From D towards DQG, one inequality at a time: triplet oxyallyl (C₃H₄O), (6e, 5o)

The model geometry, chosen for the triplet, is planar C2v, with these bond lengths in Å: C1–C2, C2–C3 1.44; C2–O 1.26; C1–H1, C3–H4 1.09; C1–H2, C3–H3 1.09. Angles: C3–C2–C1 121°, H1–C1–C2 118°, H2–C1–C2 122°. Dihedral: C3–C2–C1–H1 180°. H is the Coulomb Hamiltonian of 6 electrons in the 5 natural orbitals of a ³B₂ CASSCF/cc-pVDZ solution, with 12 inner orbitals (8 a₁, 4 b₂) kept full. This finite model is defined by its integrals in double precision, and its lower bounds say nothing about the continuum.

Orbitals (C2v labels; main atomic weights):
1 (b₂): O 2p
2 (b₁): π(C–C, C–O); C2 2p 44%, O 2p 39%
3 (b₁): nonbonding π; C1/C3 2p 56%, O 2p 41%
4 (a₂): nonbonding π; C1/C3 2p 99%
5 (b₁): π*(C–C, C–O); C2 2p 53%, C1/C3 2p 25%

The determinant Φ with occupations |22110⟩ and unpaired spins up lies at −190.7100 hartree. E is H's lowest triplet eigenvalue, in millihartree (mEh) from there, and −E will be called the correlation energy. Starting from the D lower bound, how much does each short violated inequality of type Q or G buy?

Energy bounds are rounded outwards (lower ones down, upper ones up). The gaps and percentages that follow come from the printed numbers, and are rounded up where marked ≤.

⟨H⟩ is linear in the one- and two-electron density matrices (the moments), so its minimum under conditions that every state obeys is a lower bound, here certified in interval arithmetic. The minimizing moments are called the optimum. With annihilators a, occupations n = a†a and their total N, ⟨B†B⟩ ≥ 0 for any linear combination B of monomials aa (D), a†a† (Q) or a†a (G). With S_z = S = 1, the sum rules are ⟨X(N↑ − 4)⟩ = ⟨X(N↓ − 2)⟩ = ⟨XS₊⟩ = 0 for X = 1 or a†a.

Full CI (12 ³B₂ functions) gives a state Ψ with the leading weights |22110⟩ 0.932, |21111⟩ 0.048, |20112⟩ 0.014, |20211⟩ 0.0038, |21012⟩ 0.0010, |21210⟩ 0.00028 and occupations 1.999, 1.915, 1.003, 1.000, 0.083. Ψ proves E ≤ −48.5104 and is numerically exact, so a lower bound's gap to that is its own slack. D gives E ≥ −1866.5, a gap of 3748% of the correlation energy, and DQG gives E ≥ −48.5105 (≤ 0.00021%, in 0.05 s). Each step below finds a few monomials that expose a violation in the last optimum, imposes the condition on all their combinations (a small block of its matrix), and minimizes again. Progress is given as a share of the way from D to DQG. Moments are uncertified, and those of the D optimum include the occupations 0.000, 2.634, 2.885, 0.000, 0.481.

Step 1. The optimum violates G on orbitals 2 [π(C–C, C–O)] and 3 [nonbonding π]. For B = a†₃↑a₂↑, B†B = n₂↑(1−n₃↑) = n₂↑ − n₂↑n₃↑ has the mean 0.021 in Ψ, but −3.290 in that optimum. Then E ≥ −1714.3, up by 152.2, and 8.4% of the way.

Step 2. The optimum violates G on orbitals 2 [π(C–C, C–O)] and 3, 4 [nonbonding π]. Take B₁ = a†₃↑a₄↑ and B₂ = a†₂↑a₄↑.
rounded mean of | Ψ | after step 1
B₁†B₁ = (1−n₃↑)n₄↑ = n₄↑ − n₃↑n₄↑ | 0.021 | −0.271
B₂†B₂ = (1−n₂↑)n₄↑ = n₄↑ − n₂↑n₄↑ | 0.029 | −0.624
B₁†B₂ = −n₄↑a†₂↑a₃↑ | −0.011 | 1.978
The last column's −0.624 for B₂ is already impossible, and the cross term makes it worse. For B = B₁ − B₂, ⟨B†B⟩ = −0.271 − 0.624 − 2×1.978 = −4.851, against 0.072 in Ψ. Then E ≥ −1548.3, up by 166.0, and 18% of the way.

Step 3. The optimum violates G on orbitals 1 [O 2p], 2 [π(C–C, C–O)] and 3 [nonbonding π]. Take B₁ = n₁↑ and B₂ = a†₂↑a₃↑.
rounded mean of | Ψ | after step 2
B₁†B₁ = n₁↑ | 1.000 | 1.429
B₂†B₂ = (1−n₂↑)n₃↑ = n₃↑ − n₂↑n₃↑ | 0.029 | −0.246
B₁†B₂ = n₁↑a†₂↑a₃↑ | 0.011 | 2.095
The last column's −0.246 for B₂ is already impossible, and the cross term makes it worse. For B = B₁ − B₂, ⟨B†B⟩ = 1.429 − 0.246 − 2×2.095 = −3.007, against 1.007 in Ψ. Then E ≥ −1445.8, up by 102.5, and 23% of the way.

Step 4. The optimum violates G on orbitals 1 [O 2p] and 4 [nonbonding π]. For B = a†₄↑a₁↑, B†B = n₁↑(1−n₄↑) = n₁↑ − n₁↑n₄↑ has the mean 0.006 in Ψ, but −1.662 in that optimum. Then E ≥ −1365.3, up by 80.5, and 28% of the way.

Step 5. The optimum violates G on orbitals 1 [O 2p], 2 [π(C–C, C–O)] and 3 [nonbonding π]. Take B₁ = a†₁↑a₃↓ and B₂ = a†₁↑a₂↓.
rounded mean of | Ψ | after step 4
B₁†B₁ = (1−n₁↑)n₃↓ = n₃↓ − n₁↑n₃↓ | 0.000 | −0.178
B₂†B₂ = (1−n₁↑)n₂↓ = n₂↓ − n₁↑n₂↓ | 0.000 | −0.247
B₁†B₂ = (1 − n₁↑)a†₃↓a₂↓ | 0.000 | −1.047
The last column's −0.247 for B₂ is already impossible, and the cross term makes it worse. For B = B₁ + B₂, ⟨B†B⟩ = −0.178 − 0.247 − 2×1.047 = −2.519, against 0.000 in Ψ. Then E ≥ −1326.6, up by 38.7, and 30% of the way.

Step 6. The optimum violates G on orbitals 1 [O 2p] and 4 [nonbonding π]. For B = a†₁↑a₄↓, B†B = (1−n₁↑)n₄↓ = n₄↓ − n₁↑n₄↓ has the rounded mean 0.000 in Ψ, but −0.829 in that optimum. Then E ≥ −1287.8, up by 38.8, and 32% of the way.

Step 7. The optimum violates G on orbitals 3 [nonbonding π] and 5 [π*(C–C, C–O)]. For B = a†₃↑a₅↑, B†B = (1−n₃↑)n₅↑ = n₅↑ − n₃↑n₅↑ has the mean 0.021 in Ψ, but −1.089 in that optimum. Then E ≥ −1248.2, up by 39.6, and 34% of the way.

Step 8. The optimum violates G on orbitals 2 [π(C–C, C–O)] and 3 [nonbonding π]. Take B₁ = a†₂↓a₃↓ and B₂ = a†₃↑a₂↑.
rounded mean of | Ψ | after step 7
B₁†B₁ = (1−n₂↓)n₃↓ = n₃↓ − n₂↓n₃↓ | 0.023 | 0.122
B₂†B₂ = n₂↑(1−n₃↑) = n₂↑ − n₂↑n₃↑ | 0.021 | 0.000
B₁†B₂ = a†₃↓a₂↓a†₃↑a₂↑ = a†₃↑a†₃↓a₂↓a₂↑ | −0.001 | −1.080
In the last column B₂ has a mean square of about zero, which by Cauchy–Schwarz leaves no room for such a cross term. For B = B₁ + B₂, ⟨B†B⟩ = 0.122 + 0.000 − 2×1.080 = −2.038, against 0.042 in Ψ. Then E ≥ −1150.2, up by 98.0, and 39% of the way.

Step 9. The optimum violates Q on orbital 4 [nonbonding π]. For B = a†₄↑a†₄↓, B†B = (1−n₄↑)(1−n₄↓) = 1 − n₄↑ − n₄↓ + n₄↑n₄↓ has the rounded mean 0.000 in Ψ, but −0.682 in that optimum. Then E ≥ −1128.1, up by 22.1, and 41% of the way.

Step 10. The optimum violates G on orbitals 2 [π(C–C, C–O)], 3 [nonbonding π] and 5 [π*(C–C, C–O)]. Take B₁ = a†₃↑a₅↑ and B₂ = a†₂↑a₅↑.
rounded mean of | Ψ | after step 9
B₁†B₁ = (1−n₃↑)n₅↑ = n₅↑ − n₃↑n₅↑ | 0.021 | 0.000
B₂†B₂ = (1−n₂↑)n₅↑ = n₅↑ − n₂↑n₅↑ | 0.029 | −0.244
B₁†B₂ = −n₅↑a†₂↑a₃↑ | −0.011 | 0.715
The last column's −0.244 for B₂ is already impossible, and the cross term makes it worse. For B = B₁ − B₂, ⟨B†B⟩ = 0.000 − 0.244 − 2×0.715 = −1.674, against 0.072 in Ψ. Then E ≥ −1111.1, up by 17.0, and 42% of the way.

Some later steps, taken in the same way:
step | type | the block's lowest eigenvalue | E ≥ | of the way | gap over −E
15 | G | −0.52 | −918.9 | 52% | 1794%
20 | G | −0.56 | −779.9 | 60% | 1508%
30 | Q | −0.33 | −551.8 | 72% | 1037%
40 | Q | −0.26 | −408.5 | 80% | 742%

At step 10, withdrawing the block of step 1, 2, 3, 4, 5, 6, 7, 8, 9 or 10 would cost under 0.1, 273.1, 88.4, 13.6, 154.1, 54.5, under 0.1, 136.3, 37.6 or 17.0 mEh. After step 40, the whole matrices still have an eigenvalue of −0.77 in Q and −1.1 in G.